Raising a lower bound one operator at a time: 6 electrons in 5 orbitals of methyloxirane with its C2–O bond stretched to 2.00 Å, with one electron removed

Methyloxirane (C₃H₆O, SMILES CC1CO1, with its heavy atoms numbered from the left), with its C2–O bond stretched from 1.40 to 2.00 Å. Bond lengths in Å: C2–H8 1.08. We keep 6 electrons in 5 localized RHF/6-31G* orbitals, and freeze the other 26. Filled in the mean field: 1 = s(O), 2 = σ(C2–H8), 3 = p(C2) + p(O). Empty: 4 = σ*(C2–O), 5 = σ*(C2–H8).

Let a_p and b_p remove an up and a down electron from orbital p, and E_pq = a_p†a_q + b_p†b_q. Then H = Σ h_pq E_pq + ½ Σ (pq|rs) (E_pq E_rs − δ_qr E_ps) is defined by these rounded integrals, with h_pq = h_qp and (pq|rs) = (qp|rs) = (rs|pq). Any others are set to zero. That can drop small repulsion integrals, apart from their mean field, which we add to h. With that and the rounding, this H is only a model of the active space. Energies are in millihartree.
h11 = −3341, h22 = −2430, h33 = −2731, h44 = −2105, h55 = −1477, h12 = −3, h13 = −58, h14 = 31, h23 = 45, h24 = −93, h25 = −106, h34 = −245, h45 = −44
(11|11) = 855, (11|22) = 221, (11|33) = 617, (11|44) = 373, (11|55) = 216, (22|22) = 715, (22|33) = 268, (22|44) = 459, (22|55) = 652, (33|33) = 605, (33|44) = 403, (33|55) = 261, (44|44) = 548, (44|55) = 448, (55|55) = 649
(13|13) = 87, (14|14) = 31, (23|23) = 7, (24|24) = 36, (25|25) = 158, (34|34) = 99, (35|35) = 4, (45|45) = 26
(11|12) = 4, (11|13) = −12, (11|14) = 9, (11|23) = −5, (11|24) = 22, (11|25) = 16, (11|34) = 168, (11|45) = 11, (22|12) = −8, (22|13) = −14, (22|14) = −21, (22|24) = 6, (22|25) = 13, (22|34) = −89, (22|45) = 4, (33|12) = 3, (33|13) = 22, (33|14) = 7, (33|23) = −6, (33|24) = 22, (33|25) = 32, (33|34) = 120, (33|45) = 11, (44|13) = −12, (44|14) = −23, (44|23) = −6, (44|24) = 16, (44|25) = 107, (44|34) = −51, (44|35) = −5, (44|45) = 7, (55|12) = −7, (55|13) = −13, (55|14) = −20, (55|24) = 4, (55|25) = −10, (55|34) = −85
(12|34) = 3, (13|14) = 48, (13|23) = 4, (13|24) = −3, (13|34) = 13, (14|25) = −6, (14|34) = 13, (23|24) = −14, (23|35) = 4, (23|45) = −10, (24|35) = −9, (24|45) = 27, (25|34) = −31, (25|45) = −3, (35|45) = −9

Here we take one electron away, and keep the same orbitals and geometry.

E₀ is the lowest energy of this finite-basis H for N↑ = 3 up and N↓ = 2 down electrons. Write u_p = a_p†a_p and d_p = b_p†b_p for the occupations. ⟨H⟩ is linear in the moments, the expectation values of normal-ordered products, which make up the reduced density matrices (RDMs). As H is real, we can take the state to be real, so that a product and its adjoint have the same moment. Minimizing ⟨H⟩ over all values of the moments that meet a chosen set of necessary conditions is a semidefinite program, and gives a lower bound (the variational 2-RDM method, or bootstrap).

The N-representability conditions that we impose are:
- Sum rules: ⟨(N↑ − 3)X⟩ = ⟨(N↓ − 2)X⟩ = 0, where X is 1, a_p†a_q or b_p†b_q.
- Box bounds: a product of occupations has a moment between 0 and 1, and any other moment is within ±0.5.
- ⟨A†A⟩ ≥ 0 for each single operator A that is a product of one or two creators or annihilators.
- The square O†O has ⟨O†O⟩ ≥ 0 for every real combination O of the operators in a chosen basis, so that their moment matrix ⟨A†B⟩ is positive semidefinite. It has a block for each way of changing N↑ and N↓: a†a (with b†b and 1), a†b, b†a, aa, ba, bb, a†a†, a†b†, b†b†, a, b, a† and b†. Complete blocks give the P (pair), Q (hole pair) and G (particle–hole) conditions.

This H is small enough to diagonalize, so we do that first. To make a trial state, we take the main kets of the exact lowest state, and optimize and round their amplitudes. This trial state, which we don't normalize, gives an upper bound. In its kets, pq creates the singlet pair a_p†b_q† + a_q†b_p†, pp creates a_p†b_p†, and a lone p creates a_p†.
ψ = 1000|11 22 3⟩ + 212|11 22 4⟩ − 169|22 33 1⟩ + 98|11 33 2⟩ − 83|11 55 3⟩ + 56|11 24 3⟩ − 31|11 44 3⟩ + 30|11 25 3⟩ + 26|13 22 4⟩ + 21|22 33 4⟩ − 18|11 44 2⟩ − 17|11 55 4⟩ − 15|11 33 4⟩ + 14|11 25 4⟩ − 14|24 33 1⟩ + 14|33 55 1⟩ − 11|22 44 3⟩ − 8|22 34 1⟩ + 6|22 44 1⟩ − 5|11 45 3⟩ + 5|33 44 1⟩ + 4|11 22 5⟩ − 4|14 33 2⟩ − 4|25 33 1⟩ + 3|11 24 5⟩ − 3|13 55 4⟩ − 3|33 44 2⟩ − 2|11 23 5⟩ + 2|14 25 3⟩ − 2|25 34 1⟩ − 2|25 44 1⟩ − 2|33 55 4⟩ − |13 44 2⟩
Its energy is U ≈ −10204.785, and its correlation energy, counted from the determinant of its most occupied natural orbitals, is 16.1. The orbitals hold 1.97, 1.97, 0.99, 0.05 and 0.02 electrons. By the gap we mean U minus the lower bound, and by a gain or loss a rise or fall of the lower bound. We also solve with complete blocks beforehand, and use that bound and E₀ to judge our progress and decide when to stop.

We start with the operators that come nearest to annihilating ψ, those whose ⟨A†A⟩ in ψ is under 0.2 times its average over all states with this number and spin:
Block a†a: all but the constant, u1, u2, u3, a4†a1, a4†a2, a4†a3, a5†a1, a5†a2, a5†a3, d1, d2, b3†b1, b3†b2, b4†b1, b4†b2, b5†b1 and b5†b2
Block a†b: all but a3†b1, a3†b2, a4†b1, a4†b2, a4†b3, a5†b1, a5†b2 and a5†b3
Block b†a: all but b3†a1, b3†a2, b3†a3, b4†a1, b4†a2, b4†a3, b5†a1, b5†a2 and b5†a3
Block aa: all but a2a1, a3a1 and a3a2
Block ba: all but b1a1, b2a1, b1a2, b2a2, b1a3 and b2a3
Block bb: all but b2b1 and b3b2
Block a†a†: all but a3†a5† and a4†a5†
Block a†b†: all but a4†b3†, a4†b4†, a4†b5†, a5†b3†, a5†b4† and a5†b5†
Block b†b†: all but b3†b4†, b3†b5† and b4†b5†
Block a: a4, a5
Block b: b3, b4, b5
Block a†: a1†, a2†, a3†
Block b†: b1†, b2†
The bound is then −10895.

At each step we look for single operators or small groups that would rule out the current minimizer, and shortlist them, mainly by cheap estimates that use ψ. We try each candidate by solving again, and keep the one that raises the bound most per operator. Those that we show or work through are picked afterwards: the winner, and a sample that favours large gains and violations. Choices are made before rounding, and ties or very near ties are broken arbitrarily. Gains, losses and computed bounds follow from the rounded gaps, so a very small gain or loss shows as zero. Moments, matrix entries, weights and other diagnostics are each rounded from unrounded values, so they can disagree in the last digits, or show as zero when small. Numbers are computed in floating point unless they are called proved. Proved bounds are rounded outwards, and the windows between them come from the printed numbers, as do percentages. By the minimizer we mean the optimal moments, taken near their analytic centre if they aren't unique.

In tables, O combines the new operators, and perhaps some already in the basis, so that its square has a negative average at the minimizer.

Steps 1 to 6, showing only what we keep:
step | gap | add | O | ⟨O†O⟩ | in ψ | gain
1 | 690 | b2a2 | b2a2 − b3a4 + b4a4 + b5a5 | −2.0 | 0.75 | 315
2 | 375 | a4†b3† | a1†b1† + a3†b3† + 0.7 a4†b3† | −0.93 | 0.20 | 224
3 | 151.1 | a4†a3 | a2†a5 − b1†b4 − 0.8 a4†a3 | −1.0 | 0.59 | 63.6
4 | 87.5 | b4†b1 | a1†a4 + d4 + 0.7 b4†b1 | −0.92 | 0.48 | 47.6
5 | 39.9 | b2a3 | b3a5 − b4a5 + 0.8 b2a3 | −1.0 | 0.59 | 14.8
6 | 25.12 | a4†a1 | a2†a5 + b2†b5 − 0.8 a4†a1 | −1.0 | 0.62 | 12.60

The dual solution is a certificate: it writes ⟨H⟩ as the bound plus nonnegative terms, such as weighted squares. A term's slack is its value in ψ, so the slacks add up to the gap and show where the bound, or ψ, falls short. In a tight certificate, an operator's square can therefore have a large weight only if the operator nearly annihilates ψ. A certificate's split into squares isn't unique, so squares that we quote in different places can come from different splits. If a square averages to −v at the minimizer, forcing it up to zero should raise the bound by about kv²/2, where k is its stiffness. A new operator often gains more than that, since it allows other squares too. One extra solve gives the stiffness of every square: 1/k = gᵀ(∇²Φ)⁻¹g, where g is the gradient of that average with respect to the independent moments, and Φ = −μ Σ log det is the interior-point solver's barrier, summed over the blocks and scalar inequalities, at the central path's point with μ = gap/200.

Step 7. The gap is 12.52. We try 30 candidates, and show 10.
Slack in each block or other part of the certificate, leaving out any that rounds to zero: a†a 4.4, a†b 0.8, b†a 1.0, ba 3.6, bb 0.2, a†a† 0.2, a†b† 2.1, b†b† 0.2.
Terms with most slack, taking at most one from each block: the square of b5a5 + 0.27 b4a4 + 0.17 b2a2 − 0.16 b5a2 + … with weight 914 has 2.5; the square of a2†a5 + 0.81 b2†b5 − 0.7 a1†a4 − 0.53 b3†b4 + … with weight 87 has 2.4.
(a) The minimizer has ⟨d1⟩ = 0.953 (0.972 in ψ) and ⟨a1†b1†b4a4⟩ = −0.043 (−0.010 in ψ; coefficient 62 in ⟨H⟩, counting every term with this moment). For A = a1†b4, B = a2†b1, C = a4†b3 and D = a4†b1,
⟨A†A⟩ = ⟨d4⟩ − ⟨u1d4⟩ = 0.0006
⟨A†B⟩ = −⟨a1†b1†b4a2⟩ = −0.0004, ⟨B†B⟩ = ⟨d1⟩ − ⟨u2d1⟩ = 0.0016
⟨A†C⟩ = −⟨a1†b3†b4a4⟩ = 0.0067, ⟨B†C⟩ = −⟨a2†b3†b1a4⟩ = −0.0092, ⟨C†C⟩ = ⟨d3⟩ − ⟨u4d3⟩ = 0.050
⟨A†D⟩ = −⟨a1†b1†b4a4⟩ = 0.043, ⟨B†D⟩ = −⟨d1a2†a4⟩ = −0.051, ⟨C†D⟩ = ⟨b1†b3⟩ − ⟨u4b1†b3⟩ = 0.193, ⟨D†D⟩ = ⟨d1⟩ − ⟨u4d1⟩ = 0.91
So O = A − 0.9B + 0.3C − 0.2D has ⟨O†O⟩ = −0.0062, against 0.016 in ψ.
Adding a4†b1 and a4†b3 would give the enlarged matrix the lowest eigenvalue −0.010, whose eigenvector's square has stiffness 2100, which suggests a gain of 0.11. They gain 1.11, and separately they gain 0.73 and 0.17.
(b) The minimizer has ⟨u2d2⟩ = 0.948 (0.975 in ψ), ⟨u2⟩ = 0.983, ⟨u5⟩ = 0.02, ⟨d2⟩ = 0.964, ⟨d5⟩ = 0.02, ⟨u5d5⟩ = 0.01 and ⟨a2†b2†b5a5⟩ = −0.116. For O = a2†b2† + 0.1 a5†b5†,
⟨O†O⟩ = [1 − ⟨u2⟩ − ⟨d2⟩ + ⟨u2d2⟩] + 0.01[1 − ⟨u5⟩ − ⟨d5⟩ + ⟨u5d5⟩] + 0.2⟨a2†b2†b5a5⟩ = 0.0010 + 0.0097 − 0.0232 = −0.0125, against 0.0016 in ψ.
Adding a5†b5† would give eigenvalue −0.016 and stiffness 24000, so we expect 3.1. It gains 3.99.
(c) The minimizer has ⟨u3d2⟩ = 0.942 (0.937 in ψ), ⟨u4d2⟩ = 0.04 and ⟨d2a3†a4⟩ = 0.172. For O = a3†b2 + 0.2 a4†b2,
⟨O†O⟩ = [⟨d2⟩ − ⟨u3d2⟩] + 0.04[⟨d2⟩ − ⟨u4d2⟩] − 0.4⟨d2a3†a4⟩ = 0.0220 + 0.0370 − 0.0688 = −0.0098, against 0.0002 in ψ.
Adding a3†b2 and a4†b2 would give eigenvalue −0.017 and stiffness 6600, so we expect 1.0. They gain 3.25, and separately they gain 0.17 and 0.57.
Gains from other candidates: u1 → 0.76; u2, a5†a2 and b5†b2 → 4.75; b4†b2 → 1.49; a4†b1, a4†b2 and a4†b3 → 2.35; b4†a1 → 0.19; a3a2 → 0.21; a5†b3† → 0.95.
We keep a5†b5†, which puts a pair into σ*(C2–H8). To see why a2†b2† and a5†b5† go together, note that a2†b2†|11 55 3⟩ = a5†b5†|11 22 3⟩. These kets have amplitudes −83 and 1000 in ψ, so they cancel in a2†b2† + 0.083 a5†b5†. Its square averages to 0.0013 in ψ, against 0.0078 for a2†b2† alone. The new certificate has a5†b5† in the square of a2†b2† + 0.1 a5†b5† + 0.05 a5†b2† − 0.05 a3†b4† + …, with weight 495, and its cross terms with a5†b5† supply 100 of the coefficient 316 of ⟨a2†b2†b5a5⟩ in ⟨H⟩.

Step 8. The gap is 8.53. We try 30 candidates, and show 11.
Terms with most slack: the square of a2†a5 − 0.86 a1†a4 + 0.76 b2†b5 − 0.44 b1†b4 + … with weight 93 has 2.1; the square of b5a5 + 0.63 b4a4 + 0.19 b3a3 + 0.18 b4a5 + … with weight 371 has 1.1; the square of a2†b2† + 0.48 a3†b3† + 0.37 a4†b2† + 0.27 a1†b1† + … with weight 173 has 0.6.
(a) The minimizer has ⟨a2†b2†b4a4⟩ = −0.08 (−0.03 in ψ; coefficient 72 in ⟨H⟩) and ⟨u2d2⟩ = 0.962 (0.975 in ψ). For A = a2†b2†, B = a3†b4†, C = a4†b4† and D = a5†b5†,
⟨A†A⟩ = 1 − ⟨u2⟩ − ⟨d2⟩ + ⟨u2d2⟩ = 0.010
⟨A†B⟩ = ⟨a2†b2†b4a3⟩ = 0.002, ⟨B†B⟩ = 1 − ⟨u3⟩ − ⟨d4⟩ + ⟨u3d4⟩ = 0.039
⟨A†C⟩ = ⟨a2†b2†b4a4⟩ = −0.079, ⟨B†C⟩ = −⟨a3†a4⟩ + ⟨d4a3†a4⟩ = −0.166, ⟨C†C⟩ = 1 − ⟨u4⟩ − ⟨d4⟩ + ⟨u4d4⟩ = 0.95
⟨A†D⟩ = ⟨a2†b2†b5a5⟩ = −0.097, ⟨B†D⟩ = ⟨a3†b4†b5a5⟩ = 0.00, ⟨C†D⟩ = ⟨a4†b4†b5a5⟩ = 0.01, ⟨D†D⟩ = 1 − ⟨u5⟩ − ⟨d5⟩ + ⟨u5d5⟩ = 0.99
So O = A + 0.5B + 0.2C + 0.1D has ⟨O†O⟩ = −0.014, against 0.0049 in ψ.
Adding a4†b4† would give eigenvalue −0.020 and stiffness 7700, so we expect 1.5. It gains 3.21.
(b) The minimizer has ⟨b1†b3⟩ = 0.20 (0.16 in ψ; coefficient −116 in ⟨H⟩) and ⟨d3⟩ = 0.054 (0.037 in ψ). For A = b1†b4†, B = b1†b3† and C = b3†b4†,
⟨A†A⟩ = 1 − ⟨d1⟩ − ⟨d4⟩ + ⟨d1d4⟩ = 0.037
⟨A†B⟩ = −⟨b3†b4⟩ + ⟨d1b3†b4⟩ = −0.006, ⟨B†B⟩ = 1 − ⟨d1⟩ − ⟨d3⟩ + ⟨d1d3⟩ = 0.001
⟨A†C⟩ = −⟨b1†b3⟩ + ⟨d4b1†b3⟩ = −0.199, ⟨B†C⟩ = ⟨b1†b4⟩ − ⟨d3b1†b4⟩ = −0.024, ⟨C†C⟩ = 1 − ⟨d3⟩ − ⟨d4⟩ + ⟨d3d4⟩ = 0.94
So O = A + 0.8B + 0.2C has ⟨O†O⟩ = −0.022, against 0.0014 in ψ.
Adding b3†b4† would give eigenvalue −0.014 and stiffness 7600, so we expect 0.74. It gains 1.23.
Gains from other candidates: u2 → 0.70; a4†a2 → 1.54; b4†b2 → 1.61; a3†b2, a4†b1 and a4†b2 → 2.99; a3†b2 and a4†b2 → 2.28; a4†b1, a4†b2 and a4†b3 → 3.04; a4†b2 → 0.76; b2a1 → 0.22; a5†b3† → 0.54.
We keep a4†b4†, which puts a pair into σ*(C2–O). Note that a3†b4†|11 22 4⟩ = −a4†b4†|11 22 3⟩. These kets have amplitudes 212 and 1000 in ψ, so they cancel in a3†b4† + 0.21 a4†b4†. Its square averages to 0.00048 in ψ, against 0.042 for a3†b4† alone. The new certificate has a4†b4† in the square of a1†b1† + a2†b2† + 0.68 a3†b3† + 0.36 a3†b4† + 0.17 a4†b4† + …, with weight 153, and its cross terms with a4†b4† supply 51 of the coefficient 72 of ⟨a2†b2†b4a4⟩ in ⟨H⟩.

Step 9. The gap is 5.32. We try 29 candidates, and show 9.
The minimizer has ⟨u2b1†b4⟩ = −0.017 (0.007 in ψ; coefficient −42 in ⟨H⟩) and ⟨u2b1†b3⟩ = 0.182 (0.161 in ψ; coefficient −28 in ⟨H⟩). For A = b1†b3, B = b1†b4 and C = u2,
⟨A†A⟩ = ⟨d3⟩ − ⟨d1d3⟩ = 0.0369
⟨A†B⟩ = ⟨b3†b4⟩ − ⟨d1b3†b4⟩ = 0.0030, ⟨B†B⟩ = ⟨d4⟩ − ⟨d1d4⟩ = 0.0037
⟨A†C⟩ = ⟨u2b1†b3⟩ = 0.182, ⟨B†C⟩ = ⟨u2b1†b4⟩ = −0.017, ⟨C†C⟩ = ⟨u2⟩ = 0.99
So O = A − B − 0.2C has ⟨O†O⟩ = −0.0054, against 0.0038 in ψ.
Adding u2 would give eigenvalue −0.0081 and stiffness 6800, so we expect 0.22. It gains 0.61.
Other candidates:
add | lowest eigenvector of the enlarged matrix | eigenvalue −v | eigenvector's square in ψ | k | kv²/2 | gain
a5†a2 | 0.8 b2†b5 − 0.4 b1†b4 − 0.3 a3†a4 + 0.1 a5†a2 + … | −0.0090 | 0.0045 | 3200 | 0.13 | 1.96
d2 | 0.5 b1†b3 − 0.5 b1†b4 + 0.3 a3†a4 − 0.2 d2 + … | −0.010 | 0.0023 | 6700 | 0.34 | 0.78
b4†b2 | 0.7 b4†b3 + 0.4 b1†b5 + 0.3 a2†a4 + 0.1 b4†b2 + … | −0.011 | 0.0035 | 8500 | 0.51 | 0.89
a4†b2 | 0.6 a1†b5 + 0.4 a3†b5 + 0.4 a2†b2 + 0.09 a4†b2 + … | −0.0034 | 0.0013 | 19000 | 0.11 | 0.33
b1a2 | 0.8 b3a2 − 0.4 b4a2 + 0.3 b4a4 − 0.2 b1a2 + … | −0.012 | 0.0022 | 76 | 0.01 | 0.82
b1a3 | 0.9 b3a3 + 0.3 b3a4 − 0.2 b1a3 − 0.2 b4a3 + … | −0.0088 | 0.0017 | 230 | 0.01 | 1.31
b3b2 | 0.6 b5b4 − 0.6 b3b1 + 0.5 b3b2 − 0.2 b4b2 + … | −0.0059 | 0.00058 | 17000 | 0.30 | 0.55
b3†b4† | 0.7 b1†b4† + 0.7 b1†b3† + 0.2 b3†b4† − 0.1 b2†b4† + … | −0.0078 | 0.0016 | 19000 | 0.58 | 0.95
We keep a5†a2, which moves an electron from σ(C2–H8) to σ*(C2–H8). Note that b2†b5|11 55 3⟩ = a5†a2|11 22 3⟩. These kets have amplitudes −83 and 1000 in ψ, so they cancel in b2†b5 + 0.083 a5†a2. Its square averages to 0.0011 in ψ, against 0.0078 for b2†b5 alone.

Step 10. The gap is 3.36. We try 29 candidates, and show 7.
The minimizer has ⟨d3b1†b2⟩ = 0.0171 (0.0149 in ψ; coefficient −2 in ⟨H⟩), ⟨d1d3⟩ = 0.0075 (0.0089 in ψ) and ⟨d2d3⟩ = 0.028. For O = b3b1 − 0.6 b3b2,
⟨O†O⟩ = ⟨d1d3⟩ + 0.36⟨d2d3⟩ − 1.2⟨d3b1†b2⟩ = 0.0075 + 0.0101 − 0.0205 = −0.0029, against 0.0010 in ψ.
Adding b3b2 would give eigenvalue −0.0031 and stiffness 30000, so we expect 0.14. It gains 0.32.
Other candidates:
add | eigenvector | −v | in ψ | k | kv²/2 | gain
u2 | 0.5 b1†b3 − 0.4 b1†b4 − 0.4 b1†b5 − 0.2 u2 + … | −0.0065 | 0.0016 | 4800 | 0.10 | 0.51
u3 | 0.5 b1†b3 − 0.4 b1†b4 − 0.3 b1†b5 − 0.2 u3 + … | −0.0072 | 0.0015 | 4800 | 0.12 | 0.51
b4†b2 | 0.8 b4†b3 + 0.4 a2†a4 − 0.3 d4 + 0.1 b4†b2 + … | −0.0078 | 0.0024 | 5100 | 0.16 | 0.61
a4†b3 | 0.6 a3†b4 + 0.3 a1†b3 + 0.3 a1†b1 − 0.2 a4†b3 + … | −0.00089 | 0.00031 | 46000 | 0.02 | 0.04
b1a2 | 0.8 b3a2 + 0.3 b3a5 − 0.3 b4a2 − 0.2 b1a2 + … | −0.013 | 0.0017 | 490 | 0.04 | 0.91
b1a3 | 0.9 b3a3 + 0.2 b3a4 − 0.2 b1a3 − 0.2 b4a3 + … | −0.0075 | 0.0015 | 1100 | 0.03 | 1.13
We keep b1a3, which takes a pair from s(O) and p(C2) + p(O). Note that b3a3|22 33 1⟩ = −b1a3|11 22 3⟩. These kets have amplitudes −169 and 1000 in ψ, so they cancel in b3a3 − 0.17 b1a3. Its square averages to 0.0095 in ψ, against 0.036 for b3a3 alone. The new certificate has b1a3 in the square of b3a3 + 0.44 b3a4 − 0.2 b1a3 − 0.06 b4a3 + …, with weight 215, and its cross terms with b1a3 supply 5.4 of the coefficient 14 of ⟨u3b1†b4⟩ in ⟨H⟩.

Step 11. The gap is 2.233. We try 30 candidates.
As a check, we then solve for each operator not yet in block a†a, with these gains: the constant → 0.316; u1 → 0.307; u2 → 0.310; u3 → 0.302; a4†a2 → 0.168; a5†a1 → 0.018; a5†a3 → 0.177; d1 → 0.334; d2 → 0.347; b3†b1 → 0.198; b3†b2 → 0.216; b4†b2 → 0.166; b5†b1 → 0.123; b5†b2 → 0.275.
And for each not yet in block a†b: a3†b1 → 0.040; a3†b2 → 0.102; a4†b1 → 0.075; a4†b2 → 0.123; a4†b3 → 0.030; a5†b1 → 0.012; a5†b2 → 0.064; a5†b3 → 0.006.
And for each not yet in block b†a: b3†a1 → 0.002; b3†a2 → 0.136; b3†a3 → 0.019; b4†a1 → 0.020; b4†a2 → 0.011; b4†a3 → 0.002; b5†a1 → 0.001; b5†a2 → 0.029; b5†a3 → 0.051.
And for each not yet in block aa: a2a1 → 0.001; a3a1 → 0.000; a3a2 → 0.067.
And for each not yet in block ba: b1a1 → 0.105; b2a1 → 0.117; b1a2 → 0.481.
And for each not yet in block bb: b2b1 → 0.180; b3b2 → 0.126.
And for each not yet in block a†b†: a4†b5† → 0.086; a5†b3† → 0.189; a5†b4† → 0.072.
And for each not yet in block b†b†: b3†b4† → 0.382; b3†b5† → 0.055; b4†b5† → 0.001.
The best of these is also the best of our candidates. We keep b1a2, which takes a pair from s(O) and σ(C2–H8). Note that b3a2|22 33 1⟩ = −b1a2|11 22 3⟩. These kets have amplitudes −169 and 1000 in ψ, so they cancel in b3a2 − 0.17 b1a2. Its square averages to 0.0092 in ψ, against 0.036 for b3a2 alone.

Step 12. The gap is 1.752. We try 30 candidates, and show 14.
Terms with most slack: the square of b2†b5 + 0.46 a2†a5 + 0.44 d5 − 0.42 u5 + … with weight 350 has 0.34; the square of b2a4 − 0.36 b3a4 + 0.29 b5a2 + 0.27 b4a2 + … with weight 167 has 0.17.
(a) For A = a2†b2, B = a2†b5 and C = a3†b2,
⟨A†A⟩ = ⟨d2⟩ − ⟨u2d2⟩ = 0.00379
⟨A†B⟩ = ⟨b2†b5⟩ − ⟨u2b2†b5⟩ = −0.00314, ⟨B†B⟩ = ⟨d5⟩ − ⟨u2d5⟩ = 0.0077
⟨A†C⟩ = −⟨d2a2†a3⟩ = 0.01137, ⟨B†C⟩ = −⟨a2†b2†b5a3⟩ = −0.0014, ⟨C†C⟩ = ⟨d2⟩ − ⟨u3d2⟩ = 0.0398
So O = A + 0.3B − 0.3C has ⟨O†O⟩ = −0.00039, against 0.00019 in ψ.
Adding a3†b2 would give eigenvalue −0.0017 and stiffness 54000, so we expect 0.078. It gains 0.132.
(b) The minimizer has ⟨a1†b2†b5a4⟩ = 0.010 (0.002 in ψ; coefficient −12 in ⟨H⟩) and ⟨a2†b2†b5a5⟩ = −0.0833 (−0.0808 in ψ; coefficient 316 in ⟨H⟩). For A = a2†a5, B = a1†a4, C = a3†a4 and D = b5†b2,
⟨A†A⟩ = ⟨u5⟩ − ⟨u2u5⟩ = 0.00836
⟨A†B⟩ = −⟨a1†a5†a4a2⟩ = −0.00084, ⟨B†B⟩ = ⟨u4⟩ − ⟨u1u4⟩ = 0.00215
⟨A†C⟩ = −⟨a2†a4†a5a3⟩ = 0.00462, ⟨B†C⟩ = −⟨u4a1†a3⟩ = −0.00618, ⟨C†C⟩ = ⟨u4⟩ − ⟨u3u4⟩ = 0.0418
⟨A†D⟩ = ⟨a2†b2†b5a5⟩ = −0.0833, ⟨B†D⟩ = ⟨a1†b2†b5a4⟩ = 0.0100, ⟨C†D⟩ = ⟨a3†b2†b5a4⟩ = 0.0191, ⟨D†D⟩ = ⟨d2⟩ − ⟨d2d5⟩ = 0.976
So O = A − 0.7B − 0.3C + 0.1D has ⟨O†O⟩ = −0.00046, against 0.00084 in ψ.
Adding b5†b2 would give eigenvalue −0.0027 and stiffness 260, so we expect 0.001. It gains 0.289.
Gains from other candidates: u1 → 0.172; u2 → 0.147; d1 → 0.196; d2 → 0.189; b3†b2 → 0.198; a4†b1, a4†b2 and a4†b3 → 0.202; b3†a2, b3†a3 and b5†a2 → 0.062; b4†a1 → 0.020; b2b1 and b3b2 → 0.482; b3b2 → 0.200; a4†b5† → 0.042; b3†b4† → 0.212.
We keep b5†b2, which moves an electron from σ(C2–H8) to σ*(C2–H8).

Step 13. The gap is 1.463. We try 29 candidates, and show 10.
Slack by part: a†a 0.45, a†b 0.03, b†a 0.02, ba 0.39, bb 0.19, a†a† 0.01, a†b† 0.32, b†b† 0.05.
add | eigenvector | −v | in ψ | k | kv²/2 | gain
u1 | 0.5 a2†a5 + 0.4 b1†b3 + 0.4 a3†a4 − 0.2 u1 + … | −0.0029 | 0.00018 | 21000 | 0.088 | 0.294
u3 | 0.4 a2†a5 + 0.4 a3†a4 + 0.4 b1†b3 − 0.2 u3 + … | −0.0029 | 0.00017 | 19000 | 0.080 | 0.281
d1 | 0.5 a2†a5 + 0.5 b1†b3 + 0.4 a3†a4 − 0.2 d1 + … | −0.0030 | 0.00024 | 23000 | 0.10 | 0.330
b3†b2 | 0.8 b1†b2 + 0.4 a3†a5 + 0.2 b1†b5 + 0.2 b3†b2 + … | −0.0049 | 0.00048 | 77 | 0.001 | 0.214
b5†b1 | 0.8 b5†b3 − 0.4 a1†a4 − 0.3 b2†b3 − 0.1 b5†b1 + … | −0.0024 | 0.00059 | 5900 | 0.017 | 0.134
a3†b2 | 0.5 a2†b2 + 0.4 a3†b3 − 0.3 a3†b2 + 0.3 a3†b5 + … | −0.0017 | 0.00023 | 69000 | 0.10 | 0.146
a4†b1 | 0.6 a3†b4 + 0.4 a1†b4 − 0.3 a3†b3 − 0.04 a4†b1 + … | −0.00044 | 0.00023 | 79000 | 0.008 | 0.035
b3b2 | 0.5 b4b2 + 0.5 b3b1 − 0.4 b5b4 − 0.3 b3b2 + … | −0.00093 | 0.00040 | 130000 | 0.056 | 0.149
a5†b3† | 0.7 a5†b1† + 0.4 a3†b2† + 0.4 a3†b1† + 0.2 a5†b3† + … | −0.0044 | 0.00073 | 120 | 0.001 | 0.081
b3†b4† | 0.7 b1†b4† + 0.6 b1†b3† + 0.1 b3†b4† − 0.1 b1†b2† + … | −0.0016 | 0.00012 | 46000 | 0.059 | 0.194
We keep d1, which counts the down electrons in s(O).

Step 14. The gap is 1.133. We try 29 candidates, and show 6.
Terms with most slack: the square of b2†b5 + 0.76 a2†a5 + 0.4 d5 − 0.3 u5 + … with weight 342 has 0.12; the square of a1†b1† + 0.36 a2†b2† + 0.17 a3†b1† + 0.15 a4†b1† + … with weight 604 has 0.12; the square of b2a4 − 0.65 b3a4 − 0.58 b3a3 + 0.52 b4a2 + … with weight 111 has 0.11.
add | eigenvector | −v | in ψ | k | kv²/2 | gain
1 | 0.4 a3†a4 + 0.4 d1 + 0.3 b3†b4 − 0.5 + … | −0.00081 | 0.00017 | 180000 | 0.059 | 0.299
u2 | 0.4 u2 − 0.4 b3†b4 − 0.4 d1 − 0.4 a3†a4 + … | −0.0011 | 0.00021 | 170000 | 0.10 | 0.366
b3†b2 | 0.8 b1†b2 + 0.4 a3†a5 + 0.2 b1†b5 + 0.2 b3†b2 + … | −0.0034 | 0.00045 | 3500 | 0.020 | 0.134
a3†b2 | 0.6 a2†b2 + 0.4 a3†b3 + 0.4 a3†b4 − 0.3 a3†b2 + … | −0.0012 | 0.00015 | 93000 | 0.067 | 0.100
a4†b2 | 0.6 a2†b2 + 0.4 a3†b4 + 0.4 a3†b3 + 0.08 a4†b2 + … | −0.0012 | 0.00016 | 77000 | 0.055 | 0.099
b3b2 | 0.6 b3b1 + 0.5 b4b2 − 0.4 b5b4 − 0.3 b3b2 + … | −0.00062 | 0.00033 | 190000 | 0.037 | 0.090
We keep u2, which counts the up electrons in σ(C2–H8).

Step 15. The gap is 0.767. We try 29 candidates, and show 9.
(a) The minimizer has ⟨d2a2†a3⟩ = −0.0118 (−0.0113 in ψ; coefficient 0 in ⟨H⟩) and ⟨u2b2†b5⟩ = 0.03082 (0.03052 in ψ; coefficient 26 in ⟨H⟩). For A = a2†b2, B = a2†b5 and C = a3†b2,
⟨A†A⟩ = ⟨d2⟩ − ⟨u2d2⟩ = 0.00399
⟨A†B⟩ = ⟨b2†b5⟩ − ⟨u2b2†b5⟩ = −0.00298, ⟨B†B⟩ = ⟨d5⟩ − ⟨u2d5⟩ = 0.0069
⟨A†C⟩ = −⟨d2a2†a3⟩ = 0.0118, ⟨B†C⟩ = −⟨a2†b2†b5a3⟩ = −0.0010, ⟨C†C⟩ = ⟨d2⟩ − ⟨u3d2⟩ = 0.0408
So O = A + 0.4B − 0.3C has ⟨O†O⟩ = −0.00046, against 0.00016 in ψ.
Adding a3†b2 would give eigenvalue −0.00072 and stiffness 160000, so we expect 0.041. It gains 0.075.
(b) The minimizer has ⟨a2†b2†b5a4⟩ = −0.0065 (−0.0045 in ψ; coefficient 0 in ⟨H⟩). For A = a3†a2, B = b2†b5, C = a4†a2 and D = a5†a2,
⟨A†A⟩ = ⟨u2⟩ − ⟨u2u3⟩ = 0.04111
⟨A†B⟩ = ⟨a2†b2†b5a3⟩ = 0.001026, ⟨B†B⟩ = ⟨d5⟩ − ⟨d2d5⟩ = 0.00799
⟨A†C⟩ = −⟨u2a3†a4⟩ = −0.19630, ⟨B†C⟩ = ⟨a2†b2†b5a4⟩ = −0.00655, ⟨C†C⟩ = ⟨u2⟩ − ⟨u2u4⟩ = 0.9455
⟨A†D⟩ = −⟨u2a3†a5⟩ = −0.0053, ⟨B†D⟩ = ⟨a2†b2†b5a5⟩ = −0.0816, ⟨C†D⟩ = −⟨u2a4†a5⟩ = −0.0008, ⟨D†D⟩ = ⟨u2⟩ − ⟨u2u5⟩ = 0.988
So O = A + 0.6B + 0.21C + 0.05D has ⟨O†O⟩ = −0.00016, against 0.0010 in ψ.
Adding a4†a2 would give eigenvalue −0.00090 and stiffness 44000, so we expect 0.018. It gains 0.062.
Gains from other candidates: a5†a3 → 0.022; d2 → 0.092; b3†b2 → 0.121; b5†a2 → 0.016; b2b1 and b3b2 → 0.114; a5†b3† → 0.026; b3†b5† → 0.012.
We keep b3†b2, which moves an electron from σ(C2–H8) to p(C2) + p(O).

Step 16. The gap is 0.646. We try 30 candidates, and show 6.
add | eigenvector | −v | in ψ | k | kv²/2 | gain
u1 | 0.4 u1 − 0.3 d1 − 0.3 a2†a5 − 0.3 d4 + … | −0.00031 | 0.000071 | 440000 | 0.021 | 0.080
a4†a2 | 0.7 a3†a2 − 0.5 b1†b5 + 0.4 b2†b5 + 0.2 a4†a2 + … | −0.0014 | 0.00013 | 6600 | 0.006 | 0.050
d2 | 0.5 d2 − 0.3 a3†a4 + 0.3 a1†a5 − 0.3 b4†b3 + … | −0.00057 | 0.00019 | 130000 | 0.021 | 0.069
b2b1, b3b2 | 0.7 b4b2 − 0.5 b3b2 − 0.4 b3b1 + 0.2 b5b4 + … | −0.00031 | 0.000058 | 540000 | 0.026 | 0.043
a3†a5† | 0.9 a3†a4† − 0.2 a2†a5† − 0.2 a2†a3† + 0.08 a3†a5† + … | −0.000036 | 0.000027 | 1700000 | 0.001 | 0.007
a4†b5† | 0.7 a3†b5† + 0.5 a2†b2† − 0.5 a2†b1† + 0.2 a4†b5† + … | −0.0010 | 0.00023 | 9000 | 0.005 | 0.031
We keep u1, which counts the up electrons in s(O).

Step 17. The gap is 0.566. We try 30 candidates, and show 7.
Slack by part: a†a 0.27, a†b 0.03, ba 0.17, a†b† 0.10.
Terms with most slack: the square of d3 + 0.97 d1 − 0.77 u2 − 0.69 u4 + … with weight 197 has 0.10; the square of b2a4 + 0.69 b4a2 + 0.28 b4a1 + 0.23 b4a5 + … with weight 133 has 0.09; the square of a2†b2† + 0.24 a1†b1† − 0.1 a2†b3† + 0.08 a5†b5† + … with weight 477 has 0.05.
(a) The minimizer has ⟨a2†b1†b5a4⟩ = 0.006 (0.000 in ψ; coefficient 0 in ⟨H⟩). For A = a3†a2, B = b1†b5 and C = a4†a2,
⟨A†A⟩ = ⟨u2⟩ − ⟨u2u3⟩ = 0.0413
⟨A†B⟩ = ⟨a2†b1†b5a3⟩ = −0.0001, ⟨B†B⟩ = ⟨d5⟩ − ⟨d1d5⟩ = 0.0002
⟨A†C⟩ = −⟨u2a3†a4⟩ = −0.1970, ⟨B†C⟩ = ⟨a2†b1†b5a4⟩ = 0.0064, ⟨C†C⟩ = ⟨u2⟩ − ⟨u2u4⟩ = 0.946
So O = A − B + 0.2C has ⟨O†O⟩ = −0.0018, against 0.00083 in ψ.
Adding a4†a2 would give eigenvalue −0.0016 and stiffness 7500, so we expect 0.010. It gains 0.050.
(b) The minimizer has ⟨u2b2†b5⟩ = 0.03082 (0.03052 in ψ; coefficient 26 in ⟨H⟩) and ⟨d2a2†a3⟩ = −0.01160 (−0.01131 in ψ; coefficient 0 in ⟨H⟩). For A = a2†b2, B = a2†b5 and C = a3†b2,
⟨A†A⟩ = ⟨d2⟩ − ⟨u2d2⟩ = 0.00396
⟨A†B⟩ = ⟨b2†b5⟩ − ⟨u2b2†b5⟩ = −0.00298, ⟨B†B⟩ = ⟨d5⟩ − ⟨u2d5⟩ = 0.0069
⟨A†C⟩ = −⟨d2a2†a3⟩ = 0.01160, ⟨B†C⟩ = −⟨a2†b2†b5a3⟩ = −0.0010, ⟨C†C⟩ = ⟨d2⟩ − ⟨u3d2⟩ = 0.0410
So O = A + 0.4B − 0.3C has ⟨O†O⟩ = −0.00035, against 0.00016 in ψ.
Adding a3†b2 would give eigenvalue −0.00044 and stiffness 400000, so we expect 0.039. It gains 0.057.
Gains from other candidates: u3 → 0.026; a5†a3 → 0.026; b3†a3 → 0.001; b2b1 and b3b2 → 0.028; a4†b5† → 0.035.
We keep a3†b2, which moves an electron from σ(C2–H8) to p(C2) + p(O) and flips its spin. The operator a3†b2 − 3.2 a2†b2 puts an electron into the combination of orbitals φ3 − 3.2φ2 (where φ_p is orbital p), which already holds 0.99 up electrons. So its square averages to only 0.012 in ψ, against 0.042 for a3†b2 alone. The new certificate has a3†b2 in the square of a2†b2 − 0.47 a4†b4 − 0.35 a3†b2 + 0.11 a3†b4 + …, with weight 167, and its cross terms with a3†b2 supply 13 of the coefficient 44 of ⟨u3b2†b4⟩ in ⟨H⟩.

Step 18. The gap is 0.509. We try 30 candidates, and show 10.
(a) The minimizer has ⟨a2†b1†b5a4⟩ = 0.010 (0.000 in ψ; coefficient 0 in ⟨H⟩). For A = a3†b1, B = a2†b5, C = a5†b4 and D = a4†b1,
⟨A†A⟩ = ⟨d1⟩ − ⟨u3d1⟩ = 0.04080
⟨A†B⟩ = −⟨a2†b1†b5a3⟩ = 0.00016, ⟨B†B⟩ = ⟨d5⟩ − ⟨u2d5⟩ = 0.0069
⟨A†C⟩ = −⟨a3†b4†b1a5⟩ = −0.00007, ⟨B†C⟩ = −⟨a2†b4†b5a5⟩ = 0.0045, ⟨C†C⟩ = ⟨d4⟩ − ⟨u5d4⟩ = 0.0041
⟨A†D⟩ = −⟨d1a3†a4⟩ = −0.1930, ⟨B†D⟩ = −⟨a2†b1†b5a4⟩ = −0.0104, ⟨C†D⟩ = −⟨a4†b4†b1a5⟩ = 0.0001, ⟨D†D⟩ = ⟨d1⟩ − ⟨u4d1⟩ = 0.926
So O = A + 0.6B − 0.6C + 0.22D has ⟨O†O⟩ = −0.0011, against 0.0013 in ψ.
Adding a3†b1 and a4†b1 would give eigenvalue −0.0013 and stiffness 11000, so we expect 0.009. They gain 0.041, and separately they gain 0.024 and 0.036.
(b) The minimizer has ⟨a2†b1†b5a4⟩ = 0.010 (0.000 in ψ; coefficient 0 in ⟨H⟩). For A = a3†a2, B = b1†b5 and C = a4†a2,
⟨A†A⟩ = ⟨u2⟩ − ⟨u2u3⟩ = 0.0412
⟨A†B⟩ = ⟨a2†b1†b5a3⟩ = −0.0002, ⟨B†B⟩ = ⟨d5⟩ − ⟨d1d5⟩ = 0.0002
⟨A†C⟩ = −⟨u2a3†a4⟩ = −0.197, ⟨B†C⟩ = ⟨a2†b1†b5a4⟩ = 0.010, ⟨C†C⟩ = ⟨u2⟩ − ⟨u2u4⟩ = 0.95
So O = A − B + 0.2C has ⟨O†O⟩ = −0.0030, against 0.00083 in ψ.
Adding a4†a2 would give eigenvalue −0.0024 and stiffness 5500, so we expect 0.016. It gains 0.052.
Gains from other candidates: the constant → 0.015; b3†b1 → 0.031; a4†b2 → 0.047; a4†b3 → 0.042; b3†a2 → 0.002; b4†a3 → 0.004; b5†a2 → 0.011; a4†b5† → 0.030.
We keep a4†a2, which moves an electron from σ(C2–H8) to σ*(C2–O).

With 18 operators added, the bound is −10205.242 and the gap is 0.457. We stop here, because little is left to gain in this way.

To judge what completing one block would gain, we can add up kv²/2 over the negative eigenvectors that it would have at the last minimizer:
block | lowest eigenvalue | Σ kv²/2 | gain
a†a | −0.00067 | <0.001 | 0.128
a†b | −0.00067 | <0.001 | 0.130
b†a | −0.00028 | <0.001 | 0.024
aa | −0.000083 | 0.002 | 0.006
ba | −0.00024 | <0.001 | 0.014
bb | −0.00023 | 0.017 | 0.037
a†a† | −0.00015 | 0.002 | 0.011
a†b† | −0.00047 | <0.001 | 0.028
b†b† | −0.000021 | <0.001 | 0.000
Completing every block, which gives all of P, Q and G, would leave a gap of 0.183. Adding the T1 and T2 conditions as well, ⟨O†O + OO†⟩ ≥ 0 for every cubic O, would leave 0.030.

To see which of the first 17 choices still matter, we take each out of the final basis in turn:
operators | gain when added | loss if removed now
b2a2 | 315 | 0.560
a4†b3† | 224 | 0.239
a4†a3 | 63.6 | 0.412
b4†b1 | 47.6 | 0.131
b2a3 | 14.8 | 9.11
a4†a1 | 12.60 | 0.044
a5†b5† | 3.99 | 0.446
a4†b4† | 3.21 | 0.062
a5†a2 | 1.96 | 0.472
b1a3 | 1.13 | 0.010
b1a2 | 0.481 | 0.035
b5†b2 | 0.289 | 0.188
d1 | 0.330 | 0.398
u2 | 0.366 | 0.310
b3†b2 | 0.121 | 0.108
u1 | 0.080 | 0.074
a3†b2 | 0.057 | 0.059

The sum-of-squares certificate for the conditions that we chose, rounded to rational numbers and verified in exact arithmetic, proves E₀ ≥ −10205.242. These are some of its main squares:
weight | operator | slack
676 | a1†b1† + 0.14 a3†b3† − 0.12 a3†b2† + 0.09 a4†b1† + … | 0.011
644 | a2†b2† − 0.09 a2†b3† + 0.08 a5†b5† − 0.08 a5†b2† + … | 0.050
537 | b2†b5 + 0.64 a2†a5 + 0.2 d5 + 0.09 u2 + … | 0.044
333 | b5a5 − 0.46 b5a2 + 0.13 b4a4 + 0.11 b2a2 + … | 0.005
261 | d3 + 0.99 d1 − 0.73 u5 − 0.7 u2 + … | 0.082
171 | b1†b2 + 0.45 a3†a1 + 0.18 b3†b2 − 0.17 b3†b4 + … | 0.038
Since a1†b1† puts an electron into the nearly full s(O), it nearly annihilates ψ, and its square averages to only 0.0005 there.

With the trial state, we have proved −10205.242 ≤ E₀ ≤ −10204.784, a window of 0.458, or 2.8% of ψ's correlation energy. Our earlier diagonalization gave E₀ ≈ −10204.814, so the lower bound is off by 0.428 and the upper by 0.030.